Bounds from concavity in the t–J–V model on a chain with pentagons and five sites per cell at n = 4/5

Spin-½ electrons move on an infinite one-dimensional lattice with sites A, B, C, D and E in each cell, and the operators c are projected so that no site is doubly occupied. Each cell's bonds, with the far end's cell offset in brackets, are of three types:
  α: A–B, A–E
  β: B–C, D–E, C–B(1), D–E(1)
  γ: C–D
Coordination numbers are 2 for A, and 3 for B, C, D and E.

  H = Σ_bonds [−t T_ij + V n_i n_j + J(S_i·S_j − (1/4) n_i n_j)],

with T_ij = Σ_σ (c†_iσ c_jσ + h.c.), n_i = n_i↑ + n_i↓ and S_i the spin at i. Here t = −1, V = 1 and J = 0.4. There are n = 4/5 electrons per site, or 4 per cell, and e is the ground-state energy per site. What do energy bounds at other values of V prove about w = ⟨∂H/∂V⟩ per site, in any ground state at V = 1?

Bounds on e and w are rounded outwards (lower ones down, upper ones up). Gaps come from the printed numbers.

Here w = 0.4⟨n_i n_j on α bonds⟩ + 0.8⟨n_i n_j on β bonds⟩ + 0.2⟨n_i n_j on γ bonds⟩, averaged over equivalent terms. The ground state at V = 1 is a trial state at any other V, so e(V) ≤ e(1) + (V − 1)w. A lower bound at a larger V therefore limits w from below, and one at a smaller V from above.

Lower bounds come from Anderson's argument. In a symmetry-averaged state equivalent terms have equal means, so one cell of H − μ Σ n_i has the same mean as any cluster operator h with the same total coefficient for each type of term. That mean is at least the lowest level of h over all particle numbers. The equivalent sites are B ~ E and C ~ D. The coefficients are optimized on the sites A0 B0 C0 D0 B1, and then on A0 B0 C0 D0 E0 A1 B1 C1 D1 E1, there with T_ij and S_i·S_j allowed on further pairs, in 11 s a point. Sites are named by position, so B1 is site B of cell 1. Upper bounds are from matrix-product states of bond dimension up to 56. The gap between the two is given relative to the energy that the upper bound gains over uncorrelated sites, filled at random.

At V = 1, with sites numbered from 1 as listed, the coefficients on five sites, at μ = 4.33, round to
  h = 2 T_12 + 0.45 T_23 + 3.55 T_35 + T_34 + 0.8 S_1·S_2 + 1.29 S_2·S_3 + 0.31 S_3·S_5 + 0.4 S_3·S_4 + 1.8 n_1 n_2 + 2.23 n_2 n_3 + 1.37 n_3 n_5 + 0.9 n_3 n_4 − 4.33 n_1 − 3.91 n_2 − 4.75 n_5 − 7.53 n_3 − 1.13 n_4.
With 0, 1, 2, … electrons the lowest levels are about 0.00, −10.05, −15.85, −17.197, −17.194, −16.64. The proved minimum gives e ≥ [−17.1973 + 4.33 × 4]/5 ≥ 0.0245. A separate certificate, not shown, has less rounded coefficients, and its own minimum over all particle numbers gives 0.0251.

At V = 2, the coefficients on five sites, at μ = 6.86, round to
  h = 2 T_12 + 0.65 T_23 + 3.35 T_35 + T_34 + 0.8 S_1·S_2 + 1.37 S_2·S_3 + 0.23 S_3·S_5 + 0.4 S_3·S_4 + 3.8 n_1 n_2 + 4.63 n_2 n_3 + 2.97 n_3 n_5 + 1.9 n_3 n_4 − 6.86 n_1 − 7.92 n_2 − 5.8 n_5 − 12.01 n_3 − 1.71 n_4.
The levels are about 0.00, −13.61, −21.73, −23.244, −23.262, −22.31. The proved minimum gives e ≥ [−23.2619 + 6.86 × 4]/5 ≥ 0.8356.

The table's other lower bounds, including all those on 10 sites, come from separate certificates that are not shown. Unless stated otherwise, what follows uses the better lower bound in each row.
V | lower bound, 5 sites | lower bound, 10 sites | upper bound | uncorrelated sites | gap
0 | −0.7927 | −0.7074 | – | – | –
0.25 | −0.5873 | −0.4965 | – | – | –
0.5 | −0.3825 | −0.2869 | −0.2618 | 0.3584 | 4.0%
0.75 | −0.1785 | −0.0783 | – | – | –
1 | 0.0251 | 0.1294 | 0.1583 | 0.8064 | 4.5%
1.5 | 0.4310 | 0.5424 | – | – | –
2 | 0.8356 | 0.9529 | 0.9882 | 1.7024 | 4.9%
3 | 1.6424 | 1.7687 | – | – | –
4 | 2.4470 | 2.5799 | – | – | –

The chords from V = 1 are:
  to 0: w ≤ (0.1583 + 0.7074) ≤ 0.866
  to 0.25: w ≤ (0.1583 + 0.4965)/0.75 ≤ 0.874
  to 0.5: w ≤ (0.1583 + 0.2869)/0.5 ≤ 0.891
  to 0.75: w ≤ (0.1583 + 0.0783)/0.25 ≤ 0.947
  to 1.5: w ≥ (0.5424 − 0.1583)/0.5 ≥ 0.768
  to 2: w ≥ (0.9529 − 0.1583) ≥ 0.794
  to 3: w ≥ (1.7687 − 0.1583)/2 ≥ 0.805
  to 4: w ≥ (2.5799 − 0.1583)/3 ≥ 0.807
So 0.807 ≤ w ≤ 0.866, from V = 4 and 0. The trial state has 0.836 (uncertified). With five sites the range is 0.762 to 0.951. The short chord to 1.5 is not the best, and over so small a step the gap 0.0289 amounts to 0.058 in w.

At V = 0.5 the best chords go to 3 and 0: w ≥ (1.7687 + 0.2618)/2.5 ≥ 0.812 and w ≤ (−0.2618 + 0.7074)/0.5 ≤ 0.892, against 0.844 in the trial state.
At V = 2 the best chords go to 4 and 0: w ≥ (2.5799 − 0.9882)/2 ≥ 0.795 and w ≤ (0.9882 + 0.7074)/2 ≤ 0.848, against 0.823 in the trial state.
These two ranges overlap, so they do not prove that w changes at all. Concavity also fills in the table: e(1.25) is at least the average of 0.1294 and 0.5424, so at least 0.3359, and at most 0.1583 + 0.25 × (0.866) ≤ 0.3748.